An electron in a layer with an electric field and a Neumann wall: local-energy bounds

In effective atomic units, H = −½ d²/dz² − 5z acts in the 1D continuum region 0 < z < 1, with ψ = 0 at z = 0 and ∂ψ/∂z = 0 at z = 1. The electric force is 5, towards the right wall. Bound E, the lowest level, from both sides.

Bounds, including intermediate ones, are rounded outwards (lower ones down, upper ones up). Gaps and shortfalls come from the printed numbers.

Since −5z ≥ −5, and the lowest level without it is at least 1.233, E ≥ −3.767.

Put z = x and write ψ = f(x). On 0 < x < 1,
  Hf = [−f″ − 10x f]/2.
The boundary conditions are f(0) = 0 and f′(1) = 0. If f > 0 inside, E lies between the extremes of the local energy e = Hf/f (Barta). For e to stay finite, f needs f″(0) = 0.

For f = a₀ + a₁x + a₂x² + a₃x³ that means a₀ = 0, a₂ = 0 and a₁ + 2a₂ + 3a₃ = 0, so f = 3x − x³ = x(3 − x²). Then e = (3 − 15x + 5x³)/(3 − x²), which is least at x = 1 and greatest at x = 0, so −3.5 ≤ E ≤ 1.

Degree 4 allows:
  f = x(1 + x² − x³) = x + x³ − x⁴,
  f′ = 1 + 3x² − 4x³,
  f″ = 6x − 12x²,
  2·Hf = −6x + 2x² − 10x⁴ + 10x⁵,
  e = (−3 + x − 5x³ + 5x⁴)/(1 + x² − x³).
Expand both polynomials in x^j(1 − x)^(4 − j):
j | numerator | denominator | ratio
0 | −3 | 1 | −3.00
1 | −11 | 4 | −2.75
2 | −15 | 7 | −2.14
3 | −14 | 5 | −2.80
4 | −2 | 1 | −2.00
The denominators are positive, so f has no other zero and e is a weighted mean of the ratios. Rows 0 and 4 prove −3.00 ≤ E ≤ −2.00.

Degree 7 does better:
  f = x(19 + 15x² − 16x³ + 4x⁴ − 8x⁵ + 4x⁶) = 19x + 15x³ − 16x⁴ + 4x⁵ − 8x⁶ + 4x⁷,
  f′ = 19 + 45x² − 64x³ + 20x⁴ − 48x⁵ + 28x⁶,
  f″ = 90x − 192x² + 80x³ − 240x⁴ + 168x⁵,
  2·Hf = −90x + 2x² − 80x³ + 90x⁴ − 8x⁵ − 40x⁶ + 80x⁷ − 40x⁸,
  e = (−45 + x − 40x² + 45x³ − 4x⁴ − 20x⁵ + 40x⁶ − 20x⁷)/(19 + 15x² − 16x³ + 4x⁴ − 8x⁵ + 4x⁶).
Expand both polynomials in x^j(1 − x)^(7 − j):
j | numerator | denominator | ratio
0 | −45 | 19 | −2.3684
1 | −314 | 133 | −2.3609
2 | −979 | 414 | −2.3647
3 | −1715 | 724 | −2.3688
4 | −1779 | 755 | −2.3563
5 | −1092 | 457 | −2.3895
6 | −341 | 144 | −2.3681
7 | −43 | 18 | −2.3889
Rows 5 and 4, rounded outwards, prove −2.3895 ≤ E ≤ −2.3562. Subdivision sharpens that to −2.3889 ≤ E ≤ −2.3644, with e least at x = 1.

The next level is Δ ≈ 10.9 higher. Polynomials fitted to flatten e about a numerical solution's energy, checked exactly, give:
degree | lower | upper | gap/Δ | seconds
5 | −2.44 | −2.23 | 0.019 | 0.007
7 | −2.3768 | −2.3747 | 1.9e-4 | 0.009
9 | −2.37582 | −2.37556 | 2.4e-5 | 0.02
11 | −2.3756887 | −2.3756857 | 2.8e-7 | 0.02

At E ≈ −2.376 the eigenfunction's series begins x + 0.792x³ − 0.833x⁴ + 0.188x⁵, and f/19 begins x + 0.789x³ − 0.842x⁴ + 0.211x⁵. The printed f of degree 7 has ⟨z⟩ ≈ 0.7393, against 0.7395 for the eigenfunction (both uncertified). Its bounds are 0.0022 Δ apart, while its mean energy is only 2.5e-7 Δ above E (from unrounded values). The comparison bound falls short of the best upper bound by 0.13 Δ (potential's minimum).

Local-energy bounds on the same level as the outer wall moves:
outer wall's z | lower | upper
0.7 | 0.034 | 0.035
0.9 | −1.704 | −1.703
1 | −2.376 | −2.375
1.3 | −4.086 | −4.085
The level crosses zero between z = 0.7 and 0.9.